Barta and Temple with polynomials for a Coulomb-plus-quadratic potential in a ball

(a) A particle in the unit ball, with ψ = 0 on the boundary, has H = −∇² + V with V = −3/r − 2r² (ħ²/2m = 1). E₀ is its lowest energy. Enclose E₀.
(b) As in (a), with V = −3/r − 20r².

Bounds are rounded outwards (lower ones down, upper ones up), the second level without V is rounded down, and energy variances are rounded up. Gaps and percentages come from the rounded numbers as printed.

(a) The ground state has no node, so work among radial states. Here ∇²ψ = ψ″ + 2ψ′/r, with weight r².

If ψ > 0 inside, Barta's inequality gives E₀ ≥ inf U, where U = Hψ/ψ.

For ψ = (1 − r)(1 − r/2) = 1 − 3r/2 + r²/2, Hψ = 3/2 − 3r/2 − 2r² + 3r³ − r⁴, and
  (2 − r)(U − 1) = 1 + r − 4r² + 2r³ = (1 − r)[2r(1 − r) + 1] ≥ 0
so E₀ ≥ 1.

Without V the second level of this sector is 4π² > 39. As for hydrogen, −(1/4)∇² − 3/r ≥ −(3/2)²/(1/4) = −9, which leaves 3/4 of the kinetic energy. As
  V + 3/r + 2 = 2 − 2r² = 2(1 − r²) ≥ 0
H's second level is E₁ ≥ 117/4 − 9 − 2 > 18 = ρ. If E₁ ≥ ρ, then (H − E₀)(H − ρ) ≥ 0, so a state of mean energy η < ρ and variance σ² gives Temple's bounds η − σ²/(ρ − η) ≤ E₀ ≤ η.

For ψ = 1 − 3r/2 + r²/2, (H − 1)ψ = 1/2 − 5r²/2 + 3r³ − r⁴. Averaging over the normalized measure, ⟨rⁿ⟩ = 3/(n + 3). Then
  ‖ψ‖² = ⟨1 − 3r + 13r²/4 − 3r³/2 + r⁴/4⟩ = 1 − 9/4 + 39/20 − 3/4 + 3/28 = 2/35
  (ψ, (H − 1)ψ) = ⟨1/2 − 3r/4 − 9r²/4 + 27r³/4 − 27r⁴/4 + 3r⁵ − r⁶/2⟩ = 1/2 − 9/16 − 27/20 + 27/8 − 81/28 + 9/8 − 1/6 = 47/1680
  ‖(H − 1)ψ‖² = ⟨1/4 − 5r²/2 + 3r³ + 21r⁴/4 − 15r⁵ + 14r⁶ − 6r⁷ + r⁸⟩ = 1/4 − 3/2 + 3/2 + 9/4 − 45/8 + 14/3 − 9/5 + 3/11 = 19/1320
so η = 1 + (47/1680)/(2/35) = 143/96 and σ² = (19/1320)/(2/35) − (47/96)² < 0.0123. Thus E₀ ≥ 143/96 − 0.0123/(18 − 143/96) > 1.48883.

So 1.48883 ≤ E₀ ≤ 1.48959, a gap of 0.0072% of the kinetic energy (10.5). Numerically (uncertified) E₀ ≈ 1.489177. On the same scale the lower bounds 1.00000 and 1.48883 miss it by 4.7% and 0.0033%, and the upper by 0.0039%.

(b) For ψ = (1 − r)(1 − r/2 + r²/2) = 1 − 3r/2 + r² − r³/2, Hψ = −3/2 + 3r − 37r²/2 + 30r³ − 20r⁴ + 10r⁵, and
  (1 − r)(2 − r + r²)(U + 5) = 7 − 9r − 27r² + 55r³ − 40r⁴ + 20r⁵ = r(r − 2/3)²[20(r − 1/3)² + 235/9] + (451/27)(r − 53/82)² + 97/4428 ≥ 0
so E₀ ≥ −5.

As for hydrogen, −(1/4)∇² − 3/r ≥ −(3/2)²/(1/4) = −9, which leaves 3/4 of the kinetic energy. As
  V + 3/r + 20 = 20 − 20r² = 20(1 − r²) ≥ 0
H's second level is E₁ ≥ 117/4 − 9 − 20 > 0 = ρ.

For ψ = 1 − r, (H + 3)ψ = −1/r + 6 − 3r − 20r² + 20r³. Averaging over the normalized measure, ⟨rⁿ⟩ = 3/(n + 3). Then
  ‖ψ‖² = ⟨1 − 2r + r²⟩ = 1 − 3/2 + 3/5 = 1/10
  (ψ, (H + 3)ψ) = ⟨−1/r + 7 − 9r − 17r² + 40r³ − 20r⁴⟩ = −3/2 + 7 − 27/4 − 51/5 + 20 − 60/7 = −3/140
  ‖(H + 3)ψ‖² = ⟨1/r² − 12/r + 42 + 4r − 271r² + 360r³ + 280r⁴ − 800r⁵ + 400r⁶⟩ = 3 − 18 + 42 + 3 − 813/5 + 180 + 120 − 300 + 400/3 = 11/15
so η = −3 + (−3/140)/(1/10) = −45/14 and σ² = (11/15)/(1/10) − (3/14)² = 4285/588. Thus E₀ ≥ −45/14 − (4285/588)/(45/14) = −148/27 > −5.482.

So −5.000 ≤ E₀ ≤ −3.214, a gap of 18% of the kinetic energy (10.0). Numerically (uncertified) E₀ ≈ −3.2348. On the same scale the lower bounds −5.000 and −5.482 miss it by 18% and 22%, and the upper by 0.21%.